Diffusion coefficient of an exclusion process whose hops depend on four neighbours

Each site of an infinite chain is empty (0) or holds a particle (1). Strings of adjacent sites change at these rates:
001000 ⇌ 000100: 1 both ways
001010 ⇌ 000110: 3 both ways
001011 ⇌ 000111: 1 both ways
011000 ⇌ 010100: 3 both ways
011001 ⇌ 010101: 1 both ways
011010 ⇌ 010110: 1 both ways
011011 ⇌ 010111: 1 both ways
101001 ⇌ 100101: 2 both ways
101010 ⇌ 100110: 1 both ways
101011 ⇌ 100111: 5 both ways
111000 ⇌ 110100: 1 both ways
111001 ⇌ 110101: 5 both ways
111010 ⇌ 110110: 1 both ways
111011 ⇌ 110111: 3 both ways
In equilibrium the sites are independent, and 0, 1 have probabilities 2/3, 1/3. Particles are conserved, so there is no gap: if nothing else is conserved, hydrodynamics predicts that a wave of small wave number k relaxes at the rate Dk². Bound the Green–Kubo coefficient D.

Bounds are rounded outwards (lower ones down, upper ones up). Percentages come from the printed bounds, and the one after “at least” is rounded down.

The density is 1/3, and the particle number's variance per site is χ = 2/9. By the Varadhan–Spohn formula, Dχ is the infimum of ΣPc(d + δG)². The sum is over the forward moves, of probability P, rate c and particle displacement d, and δG is the change in any weighted count G of local patterns. G = 0 gives Dχ ≤ (32/729) + (16/729)(3) + (8/729) + (16/729)(3) + (8/729) + (8/729) + (4/729) + (8/729)(2) + (8/729) + (4/729)(5) + (8/729) + (4/729)(5) + (4/729) + (2/729)(3) = 238/729, so D ≤ 119/81.

Upper bounds. Let N count a pattern, with * for any site. Scaling one count optimally removes b²/A, where b = ΣPc·d·δG and A = ΣPc·δG². For G = N(1*11) − N(11*1), the flux Pc splits by (d, δG) as (1, −1): 704/6561, (1, 0): 1214/6561, (1, 1): 176/6561, (1, 2): 16/2187. The distinct gains from a pattern of up to 5 sites that contains no 0, alone or less its mirror image:
G | b | A | D ≤
N(1*11) | −8/243 | 608/6561 | 1.417
N(1**11) | 16/6561 | 0.1288 | 1.469
N(1*111) | −56/6561 | 728/19683 | 1.461
N(1*11) − N(11*1) | −16/243 | 1072/6561 | 1.350
N(1**11) − N(11**1) | 32/6561 | 0.1339 | 1.469
N(1*111) − N(111*1) | −112/6561 | 0.06530 | 1.450
Together, N(1*11) − N(11*1) and N(1**11) − N(11**1) have A = [[9648,−2160], [−2160,7904]]/59049 and b = (−16/243, 32/6561). The weights −A⁻¹b = (0.421, 0.0785) remove b·A⁻¹b, and give D ≤ 1.347.

Lower bounds. Take other reversible rates a, of either sign, on the same moves, such that forward minus backward rates in a window equal h(window less its last site) − h(window less its first). Then ΣPa·δG = 0 for every G, and Cauchy–Schwarz gives Dχ ≥ (ΣPad)²/Σ(Pa²/c).
With each rule padded to 6 sites, take a = 2 for 001000→000100, 7 for 001010→000110, 3 for 001011→000111, 7 for 011000→010100, 5 for 011001→010101, 10 for 011010→010110, 6 for 011011→010111, −2 for 101001→100101, 5 for 101010→100110, 1 for 101011→100111, 3 for 111000→110100, 1 for 111001→110101, 6 for 111010→110110, 2 for 111011→110111. Then h = 2[**1**] − 2[**1*1] + 5[**11*] − 2[**111] + 2[*1**1] − 7[*1*1*] + 2[*1*11] + 5[*11**] − 2[*111*] + 2[1**1*] − 2[1*1**] + 2[11*1*] − 2[111**], where brackets test a pattern. So Dχ ≥ (20/27)²/(34544/10935), and D ≥ 0.7816.

Optimizing over all patterns, or all such rates, within a window:
sites | independent choices of a | D ≥ | D ≤ | seconds
2 | – | – | 1.470 | <0.01
3 | – | – | 1.470 | <0.01
4 | – | – | 1.350 | <0.01
5 | – | – | 1.345 | 0.01
6 | 3 | 0.7822 | 1.219 | 0.03
7 | – | – | 1.191 | 0.1
8 | 6 | 0.8693 | 1.176 | 0.7
10 | 21 | 1.043 | – | 1

So 1.043 ≤ D ≤ 1.176, a width of 11% of the upper bound. The uncorrelated estimate G = 0 is too high by at least 24%. With the same rates at other densities (a on 8 sites, G on 7):
density | bound from G = 0 | D ≥ | D ≤
1/19 | 1.094 | 1.069 | 1.081
1/7 | 1.216 | 1.063 | 1.134
3/5 | 2.085 | 1.363 | 1.804
9/11 | 2.725 | 2.483 | 2.644